Bound states of a waveguide link with two leads

· · A · · ·
· · B · · ↑
· C D E F G
← H · · · ·

A to H are unit squares. Each arrow continues its row or column to infinity. With hard walls, bound the eigenvalues λₙ of −∇² below the continuum.

Bounds are rounded outwards (lower ones down, upper ones up). Gaps and binding energies come from the printed numbers.

The leads are 1 wide, so the continuum's edge is π² = 9.869604. Hersch's method gives each shared border its own number p, and adds p∫ψ² over that border to the energy on one side and −p∫ψ² on the other, which changes nothing in total. Each piece then separates into intervals with these Robin coefficients at their ends (∞ at walls), and λ₁ is at least the lowest piece's level. The table gives each interval's two coefficients and its ground state, with rounded constants and coordinates measured within the piece, and adds up the exact levels, each rounded down.

piece | x ends: ground state | y ends: ground state | level ≥
A | (∞, ∞): sin(πx) | (−2, ∞): sinh(1.92(1−y)) | 9.86 − 3.67 = 6.19
B | (∞, ∞): sin(πx) | (−1.9, 2): sinh(1.90(1−y) + 1.8) | 9.86 − 3.61 = 6.25
C | (∞, 0.1): sin(1.63x) | (0.6, ∞): sin(1.88(1−y)) | 2.66 + 3.53 = 6.19
D | (−0.1, 1.9): sin(0.990(1−x) + 0.48) | (∞, 1.9): sin(2.27y) | 0.97 + 5.14 = 6.11
E | (−1.9, 1.8): cosh(1.90(1−x) + 1.8) | (∞, ∞): sin(πy) | −3.62 + 9.86 = 6.24
F | (−1.8, 0.6): cosh(1.85(1−x) + 0.34) | (∞, ∞): sin(πy) | −3.41 + 9.86 = 6.45
G | (−0.6, ∞): sin(1.05(1−x)) | (∞, 1.92): sin(2.27y) | 1.10 + 5.16 = 6.26
H | (1.92, ∞): sin(2.27(1−x)) | (∞, −0.6): sin(1.05y) | 5.16 + 1.10 = 6.26

The leads at G and H, with p = −1.92, have π² − 1.92² ≥ 6.18. So λ₁ ≥ 6.11.

Cutting off a lead 1.5 widths down with a Robin wall of coefficient κ leaves a tail that costs at least its threshold minus κ². So λₙ is at least the smaller of that and the cut region's n-th level, which finite elements bound by Lehmann–Goerisch. The same functions, with tails that decay at the rate κ, give upper bounds. Binding is the edge minus the upper bound.

n | κ | lower | upper | binding/edge | gap/binding
1 | 1.528 | 7.53177 | 7.53199 | 23.7% | 0.0094%
2 | 0.8595 | 9.13039 | 9.13054 | 7.49% | 0.020%
3 | 0.7541 | 9.30049 | 9.30067 | 5.76% | 0.032%

Neumann cuts at the arrows' tails leave level 4 at or above 11.59, so exactly three levels lie below the edge. The maps give the trial probabilities in percent (uncertified), with the sign of ψ, or ± where both signs matter.

n = 1, with 2% in the leads:
 ·  1  ·  ·  ·
 · 11  ·  ·  ·
23 48  6 <1 <1
 9  ·  ·  ·  ·

n = 2, with 24% in the leads:
  ·  <1   ·   ·   ·
  ·  +2   ·   ·   ·
 −6  +4  +6 +16 +28
−14   ·   ·   ·   ·

n = 3, with 29% in the leads:
  ·  −1   ·   ·   ·
  ·  −5   ·   ·   ·
 +7  −9  −2  +6 +18
+23   ·   ·   ·   ·